Rydberg blockade on a 21-site patch of the square lattice, at detuning Δ = 3

21 atoms sit on a square grid of spacing 1 (dots are empty):
  .  .  1  2  3  .  .
  .  .  .  4  .  .  .
  5  .  .  6  .  .  7
  8  9 10 11 12 13 14
 15  .  . 16  .  . 17
  .  .  . 18  .  .  .
  .  . 19 20 21  .  .
A radius of 1.2 blockades 20 pairs: 1–2, 2–3, 2–4, 4–6, 5–8, 6–11, 7–14, 8–9, 8–15, 9–10, 10–11, 11–12, 11–16, 12–13, 13–14, 14–17, 16–18, 18–20, 19–20, 20–21. No such pair may be doubly excited. In units of half the Rabi frequency, H = −Σ σˣᵢ − Δk on the allowed configurations, where k counts excited atoms and Δ = 3. Bound the lowest energy E₀.

Bounds, including those on Hψ/ψ, ⟨k⟩ and the cliques' levels, are rounded outwards (lower ones down, upper ones up) unless marked ≈. Widths come from the printed bounds.

Keeping the blockade only inside the cliques {1,2}, {3}, {4,6}, {5,8}, {7,14}, {9,10}, {11}, {12,13}, {15}, {16,18}, {17}, {19,20}, {21} enlarges the space, which can only lower the energy. Each clique is then a superatom whose drive grows as √size, with lowest level −(3 + √(9 + 4×2))/2 > −3.562 and −(3 + √(9 + 4×1))/2 > −3.303, so E₀ ≥ −8×3.562 − 5×3.303 = −45.011.

Off-diagonal elements are ≤ 0, so E₀ ≥ min Hψ/ψ for any ψ > 0 (Barta). The N(k) configurations with k excitations leave at most F(k) atoms free to be excited. Take ψ = 1.95ᵏ. Then Hψ/ψ (last column) is lowest for an excited set that leaves the most free:
k | N | F | −k/1.95 − 3k − 1.95F ≥
0 | 1 | 21 | −40.95
1 | 21 | 19 | −40.57
2 | 190 | 18 | −42.13
3 | 976 | 16 | −41.74
4 | 3165 | 15 | −43.31
5 | 6838 | 13 | −42.92
6 | 10,156 | 12 | −44.48
7 | 10,546 | 10 | −44.09
8 | 7668 | 9 | −45.66
9 | 3845 | 7 | −45.27
10 | 1280 | 5 | −44.88
11 | 262 | 3 | −44.5
12 | 28 | 1 | −44.11
13 | 1 | 0 | −45.67
So this ψ gives E₀ ≥ −45.67. From above, ψ = 4.6ᵏ weights the rows by N×21.16ᵏ, mostly k = 10 (4.4%), k = 11 (19.1%), k = 12 (43.2%) and k = 13 (32.6%). The unrounded weights give ⟨k⟩ ≥ 12.025, so E₀ ≤ −(3 + 2/4.6)⟨k⟩ ≤ −41.30.

Now let ψ be any function of k. Barta gives E₀ ≥ −44.66 if every ratio r(k) = ψ(k+1)/ψ(k) has F(k)r(k) ≤ 44.66 − 3k − k/r(k−1). Rounding each down:
  r(0) = 44.66/21 → 2.126
  r(1) = (44.66 − 3 − 1/2.126)/19 → 2.167
  r(2) = (44.66 − 6 − 2/2.167)/18 → 2.096
  r(3) = (44.66 − 9 − 3/2.096)/16 → 2.139
  r(4) = (44.66 − 12 − 4/2.139)/15 → 2.052
  r(5) = (44.66 − 15 − 5/2.052)/13 → 2.094
  r(6) = (44.66 − 18 − 6/2.094)/12 → 1.982
  r(7) = (44.66 − 21 − 7/1.982)/10 → 2.012
  r(8) = (44.66 − 24 − 8/2.012)/9 → 1.853
  r(9) = (44.66 − 27 − 9/1.853)/7 → 1.829
  r(10) = (44.66 − 30 − 10/1.829)/5 → 1.838
  r(11) = (44.66 − 33 − 11/1.838)/3 → 1.891
  r(12) = (44.66 − 36 − 12/1.891)/1 → 2.314
and finally 44.66 − 39 − 13/2.314 ≈ 0.042 ≥ 0. This is a tridiagonal eigenproblem with squared off-diagonals (k+1)F(k) = 21, 38, 54, 64, 75, 78, 84, 80, 81, 70, 55, 36, 13. Rayleigh's upper bound replaces F(k) by its mean (k+1)N(k+1)/N(k), giving 21, 2²×190/21 ≈ 36.2, 3²×976/190 ≈ 46.2, 4²×3165/976 ≈ 51.9, 5²×6838/3165 ≈ 54.0, 6²×10156/6838 ≈ 53.5, 7²×10546/10156 ≈ 50.9, 8²×7668/10546 ≈ 46.5, 9²×3845/7668 ≈ 40.6, 10²×1280/3845 ≈ 33.3, 11²×262/1280 ≈ 24.8, 12²×28/262 ≈ 15.4, 13²×1/28 ≈ 6.04.

Or each excited atom brings its own factor:
atoms | neighbours | factor | true occupation ≈
1, 3, 5, 7, 15, 17, 19, 21 | 1: {2} | 3.18 | 0.92
4, 9, 13, 18 | 4: {2,6} | 2.71 | 0.91
6, 10, 12, 16 | 6: {4,11} | 0.83 | 0.001
2, 8, 14, 20 | 2: {1,3,4} | 0.28 | <0.0001
11 | 11: {6,10,12,16} | 2.71 | 0.91
Of the 44,977 configurations, none is worse than the first of these three:
  none excited, all free: −8×3.18 − 4×0.28 − 5×2.71 − 4×0.83 ≥ −43.430
  {1,3} excited, {4…21} free: −6 − 2/3.18 − 5×2.71 − 6×3.18 − 4×0.83 − 3×0.28 ≥ −43.419
  {1,3,5,15} excited, {4,6,7,9…14,16…21} free: −12 − 4/3.18 − 5×2.71 − 4×0.83 − 4×3.18 − 2×0.28 ≥ −43.408
So E₀ ≥ −43.430, against −45.67 with one factor.

Barta's and Rayleigh's bounds, each optimized separately, with parameters counted after symmetry and widths relative to the 3.9451 that driving provably gains below −39:
  ψ(k), from the two tridiagonal eigenvalues (13 parameters): [−44.6539, −41.3686], 83%
  a factor per excited atom (5 parameters, 0.2 s): [−43.3640, −42.9447], 11%
  × a function of k (17 parameters, 0.3 s): [−43.1760, −42.9447], 5.9%
  × a factor per free atom (21 parameters, 1 s): [−42.9576, −42.9451], 0.32%
  × pair factors at distance 2 in the blockade graph (24 parameters, 1 s): [−42.9530, −42.9451], 0.20%
  eigenvector (all 44,977 configurations, 0.3 s): [−42.9452, −42.9451]

With 24 parameters, the ψ found by minimizing ⟨H⟩ has min Hψ/ψ ≈ −48.07, while Barta's best ψ has ⟨H⟩ ≈ −42.9402.

Elsewhere ψ(k) gives [−4.79, −4.55] at Δ = −4, [−16.89, −13.59] at Δ = 0, [−34.11, −29.89] at Δ = 2 and [−260.66, −260.30] at Δ = 20. For large Δ the ends approach −13Δ − 13/Δ and −13Δ − 6.04/Δ.